Casimir bounds for a Heisenberg magnet on a wheel with five spokes

Site i has spin sᵢ and spin vector Sᵢ (ħ = 1). Enclose the lowest eigenvalue E₀ of
  (a) H = S₁·S₂ + S₁·S₅ + 2S₁·S₆ + S₂·S₃ + 2S₂·S₆ + S₃·S₄ + 2S₃·S₆ + S₄·S₅ + 2S₄·S₆ + 2S₅·S₆, with all spins 1/2
  (b) H = S₁·S₂ + S₁·S₅ + S₁·S₆ + S₂·S₃ + S₂·S₆ + S₃·S₄ + S₃·S₆ + S₄·S₅ + S₄·S₆ + S₅·S₆, with all spins 1/2

Bounds are rounded outwards (lower ones down, upper ones up). Percentages come from the rounded numbers as printed.

(a) Giving each term its own lowest eigenvalue, E₀ ≥ −45/4. Larger blocks can do better, and the addition of angular momenta solves some of them.

If the spins of two groups of sites add up to p ≥ q, the scalar product of their spin vectors is at least −q(p + 1). Allowing stars (a site with some of its neighbours), write H as the sum of the left sides in
  (1/2)S₁·(S₂ + S₅ + S₆) ≥ −(1/2)·(1/2)·(5/2) = −5/8
  (1/2)S₂·(S₁ + S₃ + S₆) ≥ −5/8
  (1/2)S₃·(S₂ + S₄ + S₆) ≥ −5/8
  (1/2)S₄·(S₃ + S₅ + S₆) ≥ −5/8
  (1/2)S₅·(S₁ + S₄ + S₆) ≥ −5/8
  (3/2)S₆·(S₁ + S₂ + S₃ + S₄ + S₅) ≥ −(3/2)·(1/2)·(7/2) = −21/8
The shared terms add up: 1/2 + 1/2 = 1 for S₁·S₂, S₁·S₅, S₂·S₃, S₃·S₄, S₄·S₅; 1/2 + 3/2 = 2 for S₁·S₆, S₂·S₆, S₃·S₆, S₄·S₆, S₅·S₆. So E₀ ≥ −23/4 = −5.75.

Over all pairs of a group with total spin S, Σ Sᵢ·Sⱼ = [S(S+1) − Σ sᵢ(sᵢ+1)]/2. Allowing fully connected groups, write H as the sum of the left sides in
  S₁·S₂ + S₁·S₆ + S₂·S₆ ≥ (3/4 − 3·(3/4))/2 = −3/4
  S₁·S₅ + S₁·S₆ + S₅·S₆ ≥ −3/4
  S₂·S₃ + S₂·S₆ + S₃·S₆ ≥ −3/4
  S₃·S₄ + S₃·S₆ + S₄·S₆ ≥ −3/4
  S₄·S₅ + S₄·S₆ + S₅·S₆ ≥ −3/4
Here 1 + 1 = 2 for S₁·S₆, S₂·S₆, S₅·S₆, S₃·S₆, S₄·S₆. So E₀ ≥ −15/4 = −3.75. Allowing bipartite blocks (two groups with every bond between them) gains nothing.

For an upper bound, take −2a + 3b − c, where a = (1,2)(3,4)(5,6), b = (1,2)(3,6)(4,5), c = (1,4)(2,6)(3,5) are products of singlets (↑↓ − ↓↑)/√2. Between two of them, Sᵢ·Sⱼ is −3/4 or 3/4 times the overlap if their bonds link i to j in an odd or even number of steps, and otherwise 0. So
  ⟨a|H|a⟩ = (3/4)(−1 − 1 − 2) = −3
  ⟨a|b⟩ = −1/2, ⟨a|H|b⟩ = (−3/8)(−1 − 1 − 2 − 1 + 2 − 2) = 15/8
  ⟨a|c⟩ = 1/4, ⟨a|H|c⟩ = (3/16)(−1 − 1 + 2 − 1 − 2 − 1 + 2 + 1 − 2 − 2) = −15/16
  ⟨b|H|b⟩ = (3/4)(−1 − 2 − 1) = −3
  ⟨b|c⟩ = 1/4, ⟨b|H|c⟩ = (3/16)(−1 + 1 + 2 + 1 − 2 + 1 − 2 − 1 − 2 + 2) = −3/16
  ⟨c|H|c⟩ = (3/4)(−2) = −3/2
and ⟨H⟩ = [4·(−3) − 12·(15/8) + 4·(−15/16) + 9·(−3) − 6·(−3/16) − 3/2]/[4 − 12·(−1/2) + 4·(1/4) + 9 − 6·(1/4) + 1] = −175/52 ≤ −3.3653.

Hence −3.75 ≤ E₀ ≤ −3.3653, a gap of 11% of the trial energy's depth below the spectrum's mean (at 0). Numerically (uncertified) E₀ ≈ −3.3680, so the lower bound has over 99% of the slack.

(b) Term by term, E₀ ≥ −15/2.

Allowing stars, write H as the sum of the left sides in
  (1/2)S₁·(S₂ + S₅ + S₆) ≥ −5/8
  (1/2)S₂·(S₁ + S₃ + S₆) ≥ −5/8
  (1/2)S₃·(S₂ + S₄ + S₆) ≥ −5/8
  (1/2)S₄·(S₃ + S₅ + S₆) ≥ −5/8
  (1/2)S₅·(S₁ + S₄ + S₆) ≥ −5/8
  (1/2)S₆·(S₁ + S₂ + S₃ + S₄ + S₅) ≥ −(1/2)·(1/2)·(7/2) = −7/8
Here 1/2 + 1/2 = 1 for S₁·S₂, S₁·S₅, S₁·S₆, S₂·S₃, S₂·S₆, S₃·S₄, S₃·S₆, S₄·S₅, S₄·S₆, S₅·S₆. So E₀ ≥ −4.

Allowing fully connected groups, write H as the sum of the left sides in
  (1/4)S₁·(S₂ + S₅) ≥ −(1/4)·(1/2)·2 = −1/4
  (1/4)S₂·(S₁ + S₃) ≥ −1/4
  (1/4)S₃·(S₂ + S₄) ≥ −1/4
  (1/4)S₄·(S₃ + S₅) ≥ −1/4
  (1/4)S₅·(S₁ + S₄) ≥ −1/4
  (1/2)[S₁·S₂ + S₁·S₆ + S₂·S₆] ≥ (1/2)(3/4 − 3·(3/4))/2 = −3/8
  (1/2)[S₁·S₅ + S₁·S₆ + S₅·S₆] ≥ −3/8
  (1/2)[S₂·S₃ + S₂·S₆ + S₃·S₆] ≥ −3/8
  (1/2)[S₃·S₄ + S₃·S₆ + S₄·S₆] ≥ −3/8
  (1/2)[S₄·S₅ + S₄·S₆ + S₅·S₆] ≥ −3/8
Here 1/4 + 1/4 + 1/2 = 1 for S₁·S₂, S₁·S₅, S₂·S₃, S₃·S₄, S₄·S₅; 1/2 + 1/2 = 1 for S₁·S₆, S₂·S₆, S₅·S₆, S₃·S₆, S₄·S₆. So E₀ ≥ −25/8 = −3.125. Allowing bipartite blocks gains nothing.

For an upper bound, take −2a + 3b − c, where a = (1,2)(3,4)(5,6), b = (1,2)(3,6)(4,5), c = (1,4)(2,6)(3,5). So
  ⟨a|H|a⟩ = (3/4)(−1 − 1 − 1) = −9/4
  ⟨a|b⟩ = −1/2, ⟨a|H|b⟩ = (−3/8)(−1 − 1 − 1 − 1 + 1 − 1) = 3/2
  ⟨a|c⟩ = 1/4, ⟨a|H|c⟩ = (3/16)(−1 − 1 + 1 − 1 − 1 − 1 + 1 + 1 − 1 − 1) = −3/4
  ⟨b|H|b⟩ = (3/4)(−1 − 1 − 1) = −9/4
  ⟨b|c⟩ = 1/4, ⟨b|H|c⟩ = (3/16)(−1 + 1 + 1 + 1 − 1 + 1 − 1 − 1 − 1 + 1) = 0
  ⟨c|H|c⟩ = (3/4)(−1) = −3/4
and ⟨H⟩ = [4·(−9/4) − 12·(3/2) + 4·(−3/4) + 9·(−9/4) − 3/4]/[4 − 12·(−1/2) + 4·(1/4) + 9 − 6·(1/4) + 1] = −34/13 ≤ −2.6153.

Hence −3.125 ≤ E₀ ≤ −2.6153, a gap of 19% of the trial energy's depth below the spectrum's mean (at 0). Numerically E₀ ≈ −2.6180, so the lower bound has over 99% of the slack.